Ground state of 6 logarithmic charges on the real line beside 1 fixed charge

6 classical unit charges move on the real line, with the pair energy −ln|x − x′|. Each also has the energy U(x) = x²/2 − (1/2)x − 3 ln|x|, from a displaced harmonic trap and a charge 3 fixed at 0. Find the lowest energy E₀, and how many charges lie on each side of 0.

Bounds, including the cost of any other n, are rounded outwards (lower ones down, upper ones up). Gaps come from the printed bounds.

With the order fixed, and the number n of charges left of 0, every term is convex, so the energy lies above its tangent plane and a stationary point is that sector's minimum. Following Stieltjes, let y = Π(x − x_i). The force on x_i from the other mobile charges is y″/(2y′), and must equal U′ = x − 1/2 − 3/x. So xy″ + (−2x² + x + 6)y′ vanishes at all 6 zeros of y, and is a multiple of y. The leading power fixes the factor as −12x + λ, with λ still free.

Moving −12xy to the left leaves a tridiagonal eigenvalue problem for λ:
1 ↦ 12x
x ↦ 10x² + x + 6
x² ↦ 8x³ + 2x² + 14x
x³ ↦ 6x⁴ + 3x³ + 24x²
x⁴ ↦ 4x⁵ + 4x⁴ + 36x³
x⁵ ↦ 2x⁶ + 5x⁵ + 50x⁴
x⁶ ↦ 6x⁶ + 66x⁵
The leading minors of λ minus this matrix, by the three-term recursion, are
λ
λ² − λ − 72
λ³ − 3λ² − 210λ + 144
λ⁴ − 6λ³ − 393λ² + 966λ + 13392
λ⁵ − 10λ⁴ − 585λ³ + 3186λ² + 54888λ − 84672
λ⁶ − 15λ⁵ − 735λ⁴ + 7311λ³ + 117558λ² − 552312λ − 2255040
λ⁷ − 21λ⁶ − 777λ⁵ + 13041λ⁴ + 150912λ³ − 1678212λ² − 6186384λ + 24706944

The last has 7 real roots. Each gives a y with a different n, as isolating its zeros in interval arithmetic shows, so every sector is covered. Σx and E use the unrounded zeros.
λ | Σx | zeros | n | E, at least
−21.693 | 13.847 | 0.73, 1.291, 1.893, 2.544, 3.266, 4.123 | 0 | −3.7283
−13.395 | 9.698 | −2.108, 0.942, 1.599, 2.29, 3.044, 3.93 | 1 | −9.3205
−5.359 | 5.68 | −2.526, −1.529, 1.227, 1.993, 2.795, 3.719 | 2 | −11.748767
2.638 | 1.681 | −2.828, −1.923, −1.136, 1.599, 2.493, 3.475 | 3 | −11.2113
10.843 | −2.421 | −3.08, −2.224, −1.505, −0.858, 2.076, 3.169 | 4 | −7.7232
19.439 | −6.72 | −3.305, −2.482, −1.8, −1.199, −0.662, 2.728 | 5 | −1.1552
28.528 | −11.264 | −3.514, −2.715, −2.058, −1.482, −0.972, −0.523 | 6 | 8.7722
Each sector attains its E, so −11.748767 ≤ E₀ ≤ −11.748766, with n = 2. Any other n costs at least 0.53 more. For n = 2, y ≈ x⁶ − 5.680x⁵ − 1.791x⁴ + 50.12x³ − 44.32x² − 87.68x + 98.17.

Cluster bounds, for comparison. Averaging over all subsets of m charges, E is 30/(m(m − 1)) times the mean energy of a subset in the weaker field tU, with t = (m − 1)/5. The same equation gives a subset's minimum. The last column is the gap per pair, relative to the unit coupling.
m | t | best positions | minimum | factor | lower bound | gap
2 | 1/5 | −2.035, 2.68 | −1.50067 | 15 | −22.511 | 72%
3 | 2/5 | −2.082, 1.6, 3.32 | −3.40068 | 5 | −17.004 | 35%
4 | 3/5 | −2.611, −1.334, 1.843, 3.253 | −5.57254 | 5/2 | −13.932 | 15%
5 | 4/5 | −2.562, −1.45, 1.449, 2.436, 3.537 | −8.64859 | 3/2 | −12.973 | 8.2%